Testing the textbook uncertainty estimate for a three-term power-law potential in two dimensions

(a) A particle in two dimensions has H = −∇² + V with V = 4r⁴ + r/2 − 2/r (ħ²/2m = 1). E₀ is its lowest energy with angular momentum ℓ = 3. The kinetic energy here is at least 16/⟨r²⟩. Let C be the minimum over s > 0 of F = 16/s² + V(s). Prove or refute the claim E₀ ≥ C.
(b) As in (a), with V = 4r⁴ + r/2 − 4/r.
(c) As in (a), with V = 4r⁴ + r/2 − 16/r.

Bounds, including those on C, are rounded outwards (lower ones down, upper ones up). Gaps and percentages come from the rounded numbers as printed.

(a) Writing ψ = r³e^(3iθ)f(r) makes f a radial function in 8 dimensions, with ∇²f = f″ + 7f′/r and weight r⁷.

Jensen's inequality would settle it if V were convex in r², but r/2 and −2/r are concave in it. Here F = 4s⁴ + s/2 − 2/s + 16/s², and
  s²(F − 71/4) = 4s⁶ + s³/2 − 71s²/4 − 2s + 16 = s(s − 11/10)²(4s³ + 44s²/5 + 363s/25 + 5449/250) + (1579/125)(s − 9/8)² + 1221s/25000 + 101/8000 ≥ 0
while F(9/8) = 6561/1024 + 9/16 − 16/9 + 1024/81 < 17.84. So C is at most that, and at least 71/4 = 17.75.

For real W(r), integrating ‖f′ + Wf‖² by parts gives H = A†A + U, with A = d/dr + W and U = V + div W − W², where div W = W′ + 7W/r (it is enough to treat f that vanish near r = 0). As A†A ≥ 0, E₀ ≥ inf U, and a number lies under U if the difference can be written with no negative term. With W = br² + a, U = (4 − b²)r⁴ − 2abr² + (9b + 1/2)r − a² + (7a − 2)/r, and inf U is largest near a = 1.40 and b = 1.96. For W = 23r²/12 + 17/12,
  div W = 69r/4 + 119/(12r) and W² = 529r⁴/144 + 391r²/72 + 289/144
  U = 47r⁴/144 − 391r²/72 + 71r/4 − 289/144 + 95/(12r)
  r(U − 37/2) = 47r⁵/144 − 391r³/72 + 71r²/4 − 2953r/144 + 95/12 = (r − 1)²[(r − 2)²(47r/144 + 277/144) + 5r²/144 + 31r/16] + (1/2)(r − 2/3)² ≥ 0
so E₀ ≥ 37/2 = 18.5. That exceeds C, so the claim is true here.

Upper bound. The mean energy of any trial state is at least E₀. The state f = e^(−a²r²/2) has ⟨rⁿ⁺²⟩/⟨rⁿ⟩ = (n + 8)/(2a²) and ⟨r⟩ = 35√π/(32a), and kinetic energy 4a². So ⟨H⟩ = 4a² + 80/a⁴ + 35√π/(64a) − 5√π·a/8, which has a minimum near a = 1.88, and a = 15/8 gives E₀ ≤ 225/16 + 65536/10125 + 7√π/24 − 75√π/64 < 18.98.

So 18.50 ≤ E₀ ≤ 18.98, a gap of 3.4% of the kinetic energy (14.0). Numerically (uncertified) E₀ ≈ 18.887. On the same scale the lower bound misses it by 2.8%, and the upper by 0.66%. C ≈ 17.810 lies below the numerical E₀ by 7.7% of that scale.

(b) Jensen's inequality would settle it if V were convex in r², but r/2 and −4/r are concave in it. Here F = 4s⁴ + s/2 − 4/s + 16/s², and
  s²(F − 159/10) = 4s⁶ + s³/2 − 159s²/10 − 4s + 16 = s(s − 11/10)²(4s³ + 44s²/5 + 363s/25 + 5449/250) + (7241/500)(s − 21/20)² + 122s/3125 + 6719/200000 ≥ 0
while F(9/8) = 6561/1024 + 9/16 − 32/9 + 1024/81 < 16.06. So C is at most that, and at least 159/10 = 15.9.

With W = br² + a, U = (4 − b²)r⁴ − 2abr² + (9b + 1/2)r − a² + (7a − 4)/r, and inf U is largest near a = 1.54 and b = 1.94. For W = 19r²/10 + 8/5,
  div W = 171r/10 + 56/(5r) and W² = 361r⁴/100 + 152r²/25 + 64/25
  U = 39r⁴/100 − 152r²/25 + 88r/5 − 64/25 + 36/(5r)
  r(U − 33/2) = 39r⁵/100 − 152r³/25 + 88r²/5 − 953r/50 + 36/5 = (r − 1)²[(r − 2)²(39r/100 + 551/320) + 989r²/1600 + 167r/400] + (9/80)(r − 5/3)² ≥ 0
so E₀ ≥ 33/2 = 16.5. That exceeds C, so the claim is true here.

Upper bound. The state f = e^(−a²r²/2) has ⟨rⁿ⁺²⟩/⟨rⁿ⟩ = (n + 8)/(2a²) and ⟨r⟩ = 35√π/(32a), and kinetic energy 4a². So ⟨H⟩ = 4a² + 80/a⁴ + 35√π/(64a) − 5√π·a/4, which has a minimum near a = 1.90, and a = 15/8 gives E₀ ≤ 225/16 + 65536/10125 + 7√π/24 − 75√π/32 < 16.90.

So 16.50 ≤ E₀ ≤ 16.90, a gap of 2.8% of the kinetic energy (14.4). Numerically (uncertified) E₀ ≈ 16.822. On the same scale the lower bound misses it by 2.2%, and the upper by 0.54%. C ≈ 15.988 lies below the numerical E₀ by 5.8% of that scale.

(c) Jensen's inequality would settle it if V were convex in r², but r/2 and −16/r are concave in it. Here F = 4s⁴ + s/2 − 16/s + 16/s², and
  s²(F − 22/5) = 4s⁶ + s³/2 − 22s²/5 − 16s + 16 = (s − 1)²(4s⁴ + 8s³ + 12s² + 33s/2 + 123/8) + (49/40)(s − 5/7)² ≥ 0
while F(1) = 4 + 1/2 − 16 + 16 = 9/2 = 4.5. So C is at most that, and at least 22/5 = 4.4.

The state f = e^(−a²r²/2) has ⟨rⁿ⁺²⟩/⟨rⁿ⟩ = (n + 8)/(2a²) and ⟨r⟩ = 35√π/(32a), and kinetic energy 4a². So ⟨H⟩ = 4a² + 80/a⁴ + 35√π/(64a) − 5√π·a, which has a minimum near a = 2.10, and a = 2 gives E₀ ≤ 16 + 5 + 35√π/128 − 10√π = 21 − 1245√π/128 < 3.77. That is less than C, so the claim is false.

A valid lower bound. With W = a, U = 4r⁴ + r/2 − a² + (7a − 16)/r, and inf U is largest near a = 3.82. For W = 4,
  div W = 28/r and W² = 16
  U = 4r⁴ + r/2 − 16 + 12/r
  rU = 4r⁵ + r²/2 − 16r + 12 = (r − 1)²(4r³ + 8r² + 12r + 4) + (25/2)(r − 4/5)² ≥ 0
so E₀ ≥ 0.

So 0.00 ≤ E₀ ≤ 3.77, a gap of 21% of the kinetic energy (17.9). Numerically (uncertified) E₀ ≈ 3.514. On the same scale the lower bound misses it by 20%, and the upper by 1.4%. C ≈ 4.499 lies above the numerical E₀ by 5.5% of that scale.